Vibrational levels v = 0 to 8 of ¹¹B¹⁴N⁻

The ²Σ⁺ state of ¹¹B¹⁴N⁻, not rotating and with electron spin ignored, is modelled in cm⁻¹ on the whole line by

H = −10.94 d²/dx² + V, V = 68100y² − 2000y³ − 1000y⁴ + 3000y⁶, y = 1 − e⁻ˣ < 1.

Here x = 2(r − 1.274) for a bond length r in Å, and the reduced mass 6.1635 u gives the kinetic coefficient K = 10.94. V was fitted to B3LYP/def2-TZVPPD energies from 1.08 to 1.60 Å (rms error 4 cm⁻¹ about its unrounded minimum) and made to keep a single well outside that range; the rounded numbers define H.

Enclose the eigenvalues E₀ < … < E₈. Could a single Morse curve have these 9 levels? All claims are about this model, not about experiment.

Bounds, including derived ones and any figure marked "at least", are rounded outwards (lower ones down, upper ones up). Unless stated otherwise, widths and differences come from the printed numbers.

A lower bound on E₈ from a trial function needs one on E₉ first. The Morse curve M = 67100(y − 0.001)² − 5 lies under V, since V − M ≈ 4.933 + 134.2y + 1000y² − 2000y³ − 1000y⁴ + 3000y⁶ is never negative for y ≤ 1 (Sturm's theorem). Its levels, 1711.849(v + ½) − 10.94(v + ½)² − 5, are lower bounds by the min–max principle: E₀ ≥ 848.1, E₁ ≥ 2538.1, E₂ ≥ 4206.2, E₃ ≥ 5852.4, E₄ ≥ 7476.7, E₅ ≥ 9079.2, E₆ ≥ 10659.8, E₇ ≥ 12218.4, E₈ ≥ 13755.2 and E₉ ≥ 15270.2.

As trial functions take φ_v = exp(−(78.16 − v)x − 78.8e⁻ˣ) L_v^(156.32 − 2v)(157.6e⁻ˣ), with L a Laguerre polynomial. They are the eigenfunctions of a Morse curve close to 67931(y − 0.00178)², and their mean energies ε and variances σ² are rational. Kato's inequalities, ε − σ²/(β − ε) ≤ E_v ≤ ε + σ²/(ε − α) for E_(v−1) ≤ α < ε < β ≤ E_(v+1), pass each level's best bound so far to its neighbour. Going down, the first step is 13840.464 − 1584/(15270.2 − 13840.464) for E₈. Going up from E₀ ≤ 860.37, the first step is 2563.270 + 637.7/1702.9 for E₁.

v | ε | σ² | lower | upper
0 | 860.368 | 270.2 | 860.20 | 860.37
1 | 2563.270 | 637.7 | 2562.88 | 2563.65
2 | 4243.004 | 723.7 | 4242.56 | 4243.44
3 | 5899.674 | 650.6 | 5899.27 | 5900.07
4 | 7533.380 | 533.5 | 7533.04 | 7533.71
5 | 9144.220 | 478.5 | 9143.91 | 9144.52
6 | 10732.288 | 581.0 | 10731.91 | 10732.66
7 | 12297.673 | 925.3 | 12297.07 | 12298.27
8 | 13840.464 | 1584 | 13839.35 | 13841.50

Lehmann's method uses all functions at once: if (H − λ)(H − 15270.2) is negative on a j-dimensional space, at least j levels lie between λ and 15270.2, and as at most 9 lie below that, E_(9−j) > λ. Take exp(−(70.16 + k)x − 78.8e⁻ˣ) for k = 0, …, N − 1, which span φ₀ to φ₈ at N = 9. With Ritz values from above, the widths for some of the levels, in parts per million of the fundamental (1703 cm⁻¹), are as follows. The first row is the table above, and the others are taken before rounding. Only the first row's time includes optimizing the exponents.

functions | E₀ | E₁ | E₄ | E₆ | E₇ | E₈ | time
one each | 100 | 450 | 390 | 440 | 700 | 1300 | 900 ms
N = 9 | <0.001 | <0.001 | 1.1 | 50 | 120 | 490 | 8 ms
N = 13 | <0.001 | <0.001 | <0.001 | 0.0044 | 0.082 | 3.0 | 10 ms
N = 17 | <0.001 | <0.001 | <0.001 | <0.001 | <0.001 | <0.001 | 20 ms

For v = 2, 3, 4 and 5, ε is provably below E_v (by up to 0.037), so the mean alone would have been a false upper bound. The best of these enclosures for ¹¹B¹⁴N⁻, rounded outwards, are:

v | E_v | E_v − 2E_(v−1) + E_(v−2)
0 | [860.2116, 860.2117] | –
1 | [2563.2115, 2563.2116] | –
2 | [4243.0099, 4243.0100] | [−23.2017, −23.2013]
3 | [5899.7106, 5899.7107] | [−23.0979, −23.0975]
4 | [7533.4148, 7533.4149] | [−22.9967, −22.9963]
5 | [9144.2210, 9144.2211] | [−22.8982, −22.8978]
6 | [10732.2246, 10732.2247] | [−22.8028, −22.8024]
7 | [12297.5184, 12297.5185] | [−22.7100, −22.7096]
8 | [13840.1921, 13840.1922] | [−22.6203, −22.6199]

A Morse spectrum has equal second differences, so these levels are not one. Extrapolating it from the lowest three gives 28E₂ − 48E₁ + 21E₀ for v = 8. That lies in [13834.5640, 13834.5737], and is too low by at least 5.6 cm⁻¹.

Gaps and ratios use the printed bounds unless stated. Intermediate decimals and uncertified values are each rounded from full precision.